Casimir bounds for Fe₅ as an edge-capped square

All 5 sites are Fe³⁺ (s = 5/2). H = Σ J Sᵢ·Sⱼ over 6 bonds (model values, cm⁻¹):
J = 30 on 1–5, 2–5
J = 10 on 1–2, 1–4, 2–3, 3–4
Bound E₀, the lowest of its 7776 energies, by splitting H into solvable pieces.

Bounds are rounded outwards (lower ones down, upper ones up). Gaps, the slack and its shares come from the printed numbers.

If H is a sum of pieces, E₀ is at least the sum of their lowest eigenvalues. S(A) sums the spins on the sites A, so S(A)² = Σ s(s+1) + 2Σ Sᵢ·Sⱼ. Two such spins of sizes a and b, coupled to c (written a ⊗ b → c), have S(A)·S(B) = [c(c+1) − a(a+1) − b(b+1)]/2. Images are under (1 2)(3 4).

Minimizing each bond, E₀ ≥ −4×10×(5/2)×(5/2 + 1) − 2×30×(5/2)×(5/2 + 1) = −875. That would need S₁·S(2,4,5) = −3×8.75 = −26.25, below its minimum −21.25.

A star is a site with some of its neighbours. A linear program shares the couplings among stars:
  5 S₁·S(2,4,5) ≥ −5×(5/2)×(15/2 + 1) = −106.25; likewise S₂·S(1,3,5)
  5 S₃·S(2,4) ≥ −5×(5/2)×(5 + 1) = −75; likewise S₄·S(1,3)
  25 S₅·S(1,2) ≥ −25×(5/2)×(5 + 1) = −375
Pairs in several pieces get their full J: 2×5 = 10 on 1–2, 1–4, 3–4; 25 + 5 = 30 on 1–5 (and pairs equivalent by symmetry). So E₀ ≥ −2×106.25 − 2×75 − 375 = −737.5. No weights do better: ⟨Sᵢ·Sⱼ⟩ = −7.5 on 1–2, 1–5, 2–5; −6.25 on 1–4, 2–3; −8.75 on 3–4 obeys all such inequalities at this energy. But it makes S(1,2,5)² = 26.25 + 2×(−3×7.5) = −18.75, below its minimum 0.75.

Adding triangles:
  5 S₁·S(4,5) ≥ −5×(5/2)×(5 + 1) = −75; likewise S₂·S(3,5)
  5 S(1,2,5)² ≥ 5×(1/2)×(3/2) = 3.75
  5 S₃·S(2,4) ≥ −5×(5/2)×(5 + 1) = −75; likewise S₄·S(1,3)
  15 S₅·S(1,2) ≥ −15×(5/2)×(5 + 1) = −225
Pairs in several pieces get their full J: 2×5 = 10 on 1–4, 3–4; 15 + 10 + 5 = 30 on 1–5 (and pairs equivalent by symmetry). Subtract the squares' s(s+1) terms, 15×8.75 = 131.25. So E₀ ≥ −2×75 + 3.75 − 2×75 − 225 − 131.25 = −652.5. Bicliques such as S(1,3)·S(2,4) gain nothing.

S(A)², S(B)² and S(A)·S(B) commute, so mixed pieces are solvable too, bonded or not:
  3 S(1…5)² ≥ 3×(1/2)×(3/2) = 2.25
  −3.2 S₁·S(2,3) + 2 S(2,3)² is least at 5/2 ⊗ 2 → 9/2: −3.2×5 + 2×6 = −4 [2 images]
  −2.8 S₃·S(1,5) + 1.75 S(1,5)² is least at 5/2 ⊗ 2 → 9/2: −2.8×5 + 1.75×6 = −3.5 [2 images]
  20.5 S₅·S(1,2) + 5.2 S(1,2)² is least at 5/2 ⊗ 4 → 3/2: 20.5×(−12.5) + 5.2×20 = −152.25
  −3.2 S₅·S(3,4) + 2 S(3,4)² is least at 5/2 ⊗ 2 → 9/2: −3.2×5 + 2×6 = −4
Pairs in several pieces get their full J: 10.4 + 6 − 2×3.2 = 10 on 1–2; 6 − 2.8 − 3.2 = 0 on 1–3, 3–5; 6 + 4 = 10 on 1–4, 3–4; 20.5 + 6 + 3.5 = 30 on 1–5 (and pairs equivalent by symmetry). Subtract the squares' s(s+1) terms, 44.4×8.75 = 388.5. So E₀ ≥ 2.25 − 2×4 − 2×3.5 − 152.25 − 4 − 388.5 = −557.5.

Any state's mean energy bounds E₀ from above. A collinear state with 3, 5 down frustrates 1–2, 1–4 and gives −2×187.5 − 2×62.5 + 2×62.5 = −375. In a coupled state Sᵢ acts as gᵢS(A) (projection theorem), with g = 1 at first. Joining A to B adds the energy K times the product S(A)·S(B), where K = Σ J gᵢgⱼ over the bonds between them:
  Align S(1,2) to 5: g = 1/2, inner bonds 10×6.25 = 62.5.
  S₃ with S₄, 5/2 ⊗ 5/2 → 2: product (6 − 8.75 − 8.75)/2 = −5.75, K = 10, energy −57.5; g scales by 1/2 and 1/2.
  S(3,4) with S₅, 2 ⊗ 5/2 → 9/2: product (24.75 − 6 − 8.75)/2 = 5, K = 0, energy 0; g scales by (6 + 5)/24.75 = 4/9 and 5/9.
  S(1,2) with S(3,4,5), 5 ⊗ 9/2 → 1/2: product (0.75 − 30 − 24.75)/2 = −27, K = 2×10×(2/9)×(1/2) + 2×30×(1/2)×(5/9) = 170/9, energy −510.
So E₀ ≤ 62.5 − 57.5 − 510 = −505, with S = 1/2.

method | certified E₀ | relative gap to −545.48
6 bonds | ≥ −875.00 | 60%
+ 11 stars | ≥ −737.50 | 35%
+ 1 triangle | ≥ −652.50 | 20%
+ 1 biclique | ≥ −652.50 | 20%
7 pieces as above | ≥ −557.50 | 2.2%
best mixed pieces found (<0.1 s) | ≥ −557.31 | 2.2%
SDP, ⟨O†O⟩ ≥ 0 for O linear in the spins (6 moments, <0.1 s) | ≥ −612.01 | 12%
SDP, O quadratic (37 moments, <0.1 s) | ≥ −550.36 | 0.89%
collinear | ≤ −375.00 | 31%
coupled | ≤ −505.00 | 7.4%
diagonalization (blocks ≤ 120, <0.1 s) | −545.49 to −545.48 | 0

Uncertified ⟨Sᵢ·Sⱼ⟩, averaged over images, in the ground state (coupled state in brackets): 3.11 (6.25) on 1–2, −5.40 (−3.00) on 1–4, −6.66 (−7.50) on 1–5, −6.88 (−5.75) on 3–4. The last split's slack, −545.48 + 557.5 = 12.02, divides among its pieces by how far their means in that state (from unrounded correlations) exceed their minima:
piece | mean | minimum | share with images
−3.2 S₁·S(2,3) + 2 S(2,3)² | −1.43 | −4 | 43%
−2.8 S₃·S(1,5) + 1.75 S(1,5)² | −1.65 | −3.5 | 31%
20.5 S₅·S(1,2) + 5.2 S(1,2)² | −149.9 | −152.25 | 20%
−3.2 S₅·S(3,4) + 2 S(3,4)² | −3.17 | −4 | 7%
3 S(1…5)² | 2.25 | 2.25 | 0%
Rounding makes the shares total 101%.

Diagonalization finds S = 1/2 for the ground state. It puts other total spins, led by 3/2, above −531.22, so at least 14.26 cm⁻¹ higher.